Error bounds on the occupation of 3a″ in HNP⁻

HNP⁻ lies in the yz plane, with z pointing from N to P and H on the +y side. It has N–H = 1.04 Å, N–P = 1.66 Å and ∠HNP = 108°. Ĥ is the Coulomb Hamiltonian of 8 electrons (16 more are frozen) in 8 orbitals: 8a′² 9a′² 2a″² 10a′² of Hartree–Fock (RHF) in aug-cc-pVDZ, and the span of their 4 most occupied MP2 natural virtuals. Its rounded integrals define a finite-basis problem, not the continuum one. Energies are in mEh, with totals counted from E(RHF) = −395.712 Eh. The Fock levels are 8a′ −322 (55% on N), 9a′ −220 (55% on N), 2a″ −179 (68% on N), 10a′ −34 (88% on P), 3a″ 376 (60% on P), 11a′ 570, 12a′ 633 (61% on P) and 13a′ 869. Percentages are uncertified weights of orbitals on atoms and, below, of vectors in excitations i → a of the RHF determinant (only the largest are listed).

ψ is the lowest of 924 ¹A′ states (in Cs), and A is the occupation of 3a″, the number of electrons in that orbital. Operators are projected on these states. Enclose ⟨A⟩ in ψ from the means E, a and standard deviations σ, Δ of Ĥ, A in trial states φ: the normalized Møller–Plesset wavefunctions through a given order. A sharp floor under the second level may be used. Bounds are rounded outwards. Widths are taken from the printed bounds; other table entries, intermediate steps and diagnostics use unrounded values.

As an exception, ratios quoted in the text come from the printed numbers. Bounds on sin θ are rounded up, and the worst-case cos θ down.

The one-electron matrix of A has the rounded eigenvalues 0 (×7), 1. Filling the unrounded ones from either end with 4 pairs gives A₋ = 0 ≤ A ≤ A₊ = 2. The determinant is an eigenstate of A, with Δ = 0, and its σ² = 339² is 14% 2a″² → 3a″², 13% 9a′ 2a″ → 3a″ 12a′ and 10% 8a′ 2a″ → 3a″ 13a′. The second ¹A′ level (69% 10a′² → 3a″²), rounded down, is β = 229. A verified Cholesky factorization of Ĥ − β plus a rank-one term proves that only ψ lies below it (this step needs the whole matrix, and is not timed below).

Write ψ = φ cos θ + χ sin θ, with χ ⊥ φ. Any admixture of levels above β adds to the spread of φ's energy, so (Temple, Eckart) tan θ ≤ σ/(β − E), which for order 1 is 121.1/(229 + 74.9): at worst, sin θ = 0.371 and cos θ = 0.9286. If B ⪰ 0 has mean b in φ, Cauchy–Schwarz gives ⟨B⟩ ≥ ⟨ψ|B|φ⟩²/b ≥ (b cos θ − Δ sin θ)²/b for a positive bracket (Weinhold). Here a = 0.049 and Δ = 0.2723. For B = A the bracket is 0.049×0.9286 − 0.2723×0.371 = −0.056, which adds nothing to A₋. For B = 2 − A the bracket is 1.951×0.9286 − 0.2723×0.371 = 1.711, so ⟨A⟩ ≤ 2 − 1.711²/1.951 ≈ 0.50.

The same steps for each trial state, with the milliseconds taken to find it, give:
φ | dimension | ms | E | σ | a | Δ | sin θ ≤ | lower | upper
RHF | 1 | <0.1 | 0.0 | 339 | 0.000 | 0 | 0.829 | A₋ | 1.38
order 1 | 87 | 1 | −74.9 | 121 | 0.049 | 0.272 | 0.371 | A₋ | 0.50
order 2 | 625 | 2 | −81.9 | 35.3 | 0.063 | 0.321 | 0.113 | 0.01 | 0.16
order 3 | 913 | 3 | −82.7 | 14.6 | 0.071 | 0.343 | 0.0467 | 0.042 | 0.108
order 4 | 924 | 4 | −82.8 | 6.59 | 0.075 | 0.353 | 0.0212 | 0.060 | 0.091
order 6 | 924 | 6 | −82.9 | 1.42 | 0.0771 | 0.360 | 0.00456 | 0.0738 | 0.0805
order 8 | 924 | 8 | −82.9 | 0.317 | 0.0776 | 0.361 | 0.00102 | 0.0769 | 0.0784

The width at order 8 is 1.9% of 0.0778, the distance from RHF's 0 to the uncertified true 0.0778.

Diagonalization (uncertified) gives E₀ = −82.87 and ⟨A⟩ = 0.07777, and locates the slack. For some of the trial states, the table compares the bound on sin θ that an exact E₀ would allow with the true value, and then shows what the error χ is made of and how much it changes ⟨A⟩:
φ | E − E₀ | Eckart's √((E − E₀)/(β − E₀)) | true sin θ | χ | cosine of χ and (A − a)φ | linear term, sin 2θ ⟨χ, Aφ⟩ | ⟨A⟩ − a
order 1 | 8.0 | 0.17 | 0.086 | 51% doubles | 0.42 | 0.020 | 0.029
order 2 | 0.99 | 0.057 | 0.035 | 60% doubles | 0.58 | 0.013 | 0.015
order 3 | 0.19 | 0.025 | 0.016 | 62% doubles | 0.59 | 0.0064 | 0.0068
order 4 | 0.041 | 0.012 | 0.0075 | 64% doubles | 0.56 | 0.0030 | 0.0031
order 6 | 0.0021 | 0.0026 | 0.0018 | 69% doubles | 0.50 | 0.00064 | 0.00064

At order 2, the bound on sin θ is 3.2 times the truth: it allows for an error only 312 above E₀, while the root-mean-square excitation is 1020.

With order 8's sin θ ≤ 0.00102, other observables are bounded too:
observable | range | RHF | a | Δ | lower | upper
dipole moment μ_z, Σqz over all charges q, about the centre of nuclear charge (in D) | [−34, 25.4] | −0.642 | −0.862 | 5.42 | −0.874 | −0.851
electric field gradient at N, Σq(3x² − r²)/r⁵ over all other charges q, about that nucleus (in a.u.) | [−5, 6.6] | 0.5728 | 0.5991 | 2.28 | 0.5944 | 0.6038

Varying N–P, with new orbitals, order 8 gives:
N–P | β − E | σ | sin θ ≤ | range | a | Δ | lower | upper
1.40 Å | 323 | 0.201 | 0.000622 | [0, 2] | 0.05049 | 0.292 | 0.05012 | 0.05085
1.66 Å | 312 | 0.317 | 0.00102 | [0, 2] | 0.0776 | 0.361 | 0.0769 | 0.0784
1.90 Å | 264 | 0.598 | 0.00227 | [0, 2] | 0.1127 | 0.432 | 0.1107 | 0.1147
2.20 Å | 179 | 2.04 | 0.0114 | [0, 2] | 0.153 | 0.483 | 0.141 | 0.164
2.70 Å | 82 | 111 | 0.806 | [0, 2] | 0.39 | 0.754 | A₋ | 1.93

So ⟨A⟩ rises at each step up to 2.20 Å.